Lehmann's bounds on three ¹A′ levels of He₂H³⁺ (isosceles triangle with apex angle 90°, R = 2.5 bohr)

Two electrons move in the continuum around fixed nuclei: He(1) and H are each a distance R from He(2), at an angle of 90°, where R = 2.5. In atomic units Ĥ = h₁ + h₂ + 1/r₁₂, with h = −∇²/2 − 2/r_He(1) − 2/r_He(2) − 1/r_H. Energies omit the nuclear repulsion, 2/2.5 + 4/2.5 + 2/3.536 ≈ 2.966. The point group is Cs, with He(1) at (1.58, 0, 0), He(2) at (−0.79, −0.79, 0) and H at (−1.58, 1.58, 0). In the sector ¹A′ (totally symmetric), the levels are E₀ ≤ E₁ ≤ …, with each multiplet counted once. Enclose the lowest few together.

Energy bounds are rounded outwards (lower ones and ρ down, upper ones up), and certified gaps are rounded up. Heights above E₀ and their percentages come from the printed bounds.

The states of h below −0.85 are counted by the eigenvalues above 1 of its Birman–Schwinger kernel. Expanding that in 1518 Sturmians, with a bound on the rest, shows that eigenvalue number 16 is at most 0.967, so there are only 15: 11×a′ + 4×a″. Gaussian orbitals |i⟩ approximate those, and 9×a′ + 4×a″ more allow for correlation. Bounds on their residuals prove h ≥ Σ eᵢ|i⟩⟨i| − 0.85(1 − P), where P projects on all 28. These are the main ones used below, with their radius about the centre of charge, their mean inverse distance from each kind of centre (which shows where they sit) and their e:

orbital | √⟨r²⟩ | ⟨1/r_He(1)⟩ | ⟨1/r_He(2)⟩ | ⟨1/r_H⟩ | e
1a′ | 1.41 | 0.77 | 1.57 | 0.38 | −3.2626
2a′ | 1.68 | 1.64 | 0.85 | 0.32 | −3.0392
3a′ | 2.14 | 0.37 | 0.55 | 0.96 | −1.9083
4a′ | 2.0 | 0.66 | 0.66 | 0.38 | −1.5563
5a′ | 2.5 | 0.49 | 0.48 | 0.45 | −1.4628

Without repulsion a configuration has its bare energy, the sum of its e. A state with an electron outside P is only known to lie above −3.2626 − 0.85 = −4.1126, a ceiling on every bound from these orbitals. Bazley's projection restores part of the repulsion: by Cauchy–Schwarz, 1/r₁₂ is at least the operator that is (Q r₁₂ Q)⁻¹ on a set Q of configurations and 0 elsewhere, so that replacement lowers every level.

Alone in Q, a configuration is lifted by 1/⟨r₁₂⟩, which is less than its true ⟨1/r₁₂⟩, while the others stay at their bare energies. The lowest few are:

sector | configuration | bare | ⟨r₁₂⟩ | bare + 1/⟨r₁₂⟩ | ⟨1/r₁₂⟩
¹A′ | (1a′)² | −3.2626 − 3.2626 = −6.5252 | 1.598 | −5.90 | 0.931
¹A′ | 1a′ 2a′ | −3.2626 − 3.0392 = −6.3018 | 1.459 | −5.62 | 1.04
¹A′ | (2a′)² | −3.0392 − 3.0392 = −6.0784 | 1.680 | −5.48 | 0.964
¹A′ | 1a′ 3a′ | −3.2626 − 1.9083 = −5.1709 | 2.459 | −4.76 | 0.521
¹A′ | 2a′ 3a′ | −3.0392 − 1.9083 = −4.9475 | 2.935 | −4.61 | 0.416
¹A′ | 1a′ 4a′ | −3.2626 − 1.5563 = −4.8189 | 2.094 | −4.34 | 0.681
¹A′ | 1a′ 5a′ | −3.2626 − 1.4628 = −4.7254 | 2.595 | −4.34 | 0.499

That projection supplies a ρ ≤ Eₙ. Take the lowest n Ritz functions ψ of K correlated Gaussians, with upper bounds λ and residuals r = (Ĥ − λ)ψ. If their matrix of (Ĥ − x)(Ĥ − ρ) has k negative eigenvalues, then at least k levels lie between x and ρ, so Eₙ₋ₖ > x. That is Lehmann's bound. Even with half its kinetic energy, h is certified to stay above −6. So with T the electrons' kinetic energy and any s > 0, Ĥ + c ≥ (T + s)/2 for c = 12 + s/2. Dividing the product by Ĥ + c gives a weighted bound, in which (ρ + c)μ takes the place of ‖r‖² when x is near λ, for a certified μ ≥ 2⟨r|(T + s)⁻¹|r⟩. For comparison, "one by one" estimates the gap from applying that to single functions from the top down, each taking as its ρ the better of the result for the level above and Bazley's bound on it.

¹A′ has 20·21/2 (a′⊗a′) + 8·9/2 (a″⊗a″) = 246 configurations. With Q made from the lowest orbitals:

orbitals | size of Q | E₀ ≥ | E₁ ≥ | E₂ ≥ | E₃ ≥
1 | 1 | −6.3018 | −6.0784 | −5.8995 | −5.1709
2 | 3 | −5.9658 | −5.4672 | −5.2450 | −5.1709
3 | 6 | −5.9650 | −5.4602 | −5.2443 | −4.8189
4 | 7 | −5.9644 | −5.4595 | −5.2438 | −4.8189
6 | 16 | −5.9583 | −5.4442 | −5.2242 | −4.7559
9 | 31 | −5.9541 | −5.4291 | −5.2149 | −4.7520
15 | 76 | −5.9523 | −5.4237 | −5.2017 | −4.7434
21 | 141 | −5.9455 | −5.4064 | −5.1817 | −4.7401
28 | 246 | −5.9411 | −5.3599 | −5.1351 | −4.7319

Take n = 3, ρ = −4.732, s = 2 and c = 13. In brackets is each Ritz value's gap to its weighted lower bound, with both rounded outwards:

K | λ₀ | λ₁ | λ₂ | seconds
12 | −5.902 (1.012) | −5.237 (1.187) | −5.010 (1.288) | 0.6
24 | −5.918 (0.182) | −5.273 (0.338) | −5.047 (0.467) | 1.3
48 | −5.929 (0.034) | −5.284 (0.083) | −5.055 (0.112) | 3.2
96 | −5.9311 (0.0053) | −5.287 (0.013) | −5.057 (0.017) | 9.9
192 | −5.93139 (0.00058) | −5.2873 (0.0021) | −5.0579 (0.0026) | 32
384 | −5.931417 (0.000083) | −5.28739 (0.00028) | −5.05796 (0.00049) | 120

At K = 384, the certified gaps compare with the estimates from the matrix's diagonal alone:

level | ‖r‖²/(ρ − λ) | unweighted gap | μ(ρ + c)/(ρ − λ) | weighted gap | one by one
E₀ | 0.186/1.199417 ≈ 0.16 | 0.17 | 1.20×10⁻⁵·8.268/1.199417 ≈ 8.3×10⁻⁵ | 0.000083 | 0.00014
E₁ | 0.105/0.55539 ≈ 0.19 | 0.20 | 1.82×10⁻⁵·8.268/0.55539 ≈ 0.00027 | 0.00028 | 0.00063
E₂ | 0.119/0.32596 ≈ 0.37 | 0.36 | 1.89×10⁻⁵·8.268/0.32596 ≈ 0.00048 | 0.00049 | 0.00048

level | leading configurations (uncertified) | best enclosure | height above E₀
E₀ | (1a′)² 60%, 1a′ 2a′ 20% | [−5.931500, −5.931417] | —
E₁ | 1a′ 2a′ 54%, (1a′)² 31% | [−5.28767, −5.28739] | [0.643747, 0.644110] (±0.028%)
E₂ | (2a′)² 68%, 1a′ 2a′ 19% | [−5.05845, −5.05796] | [0.872967, 0.873540] (±0.033%)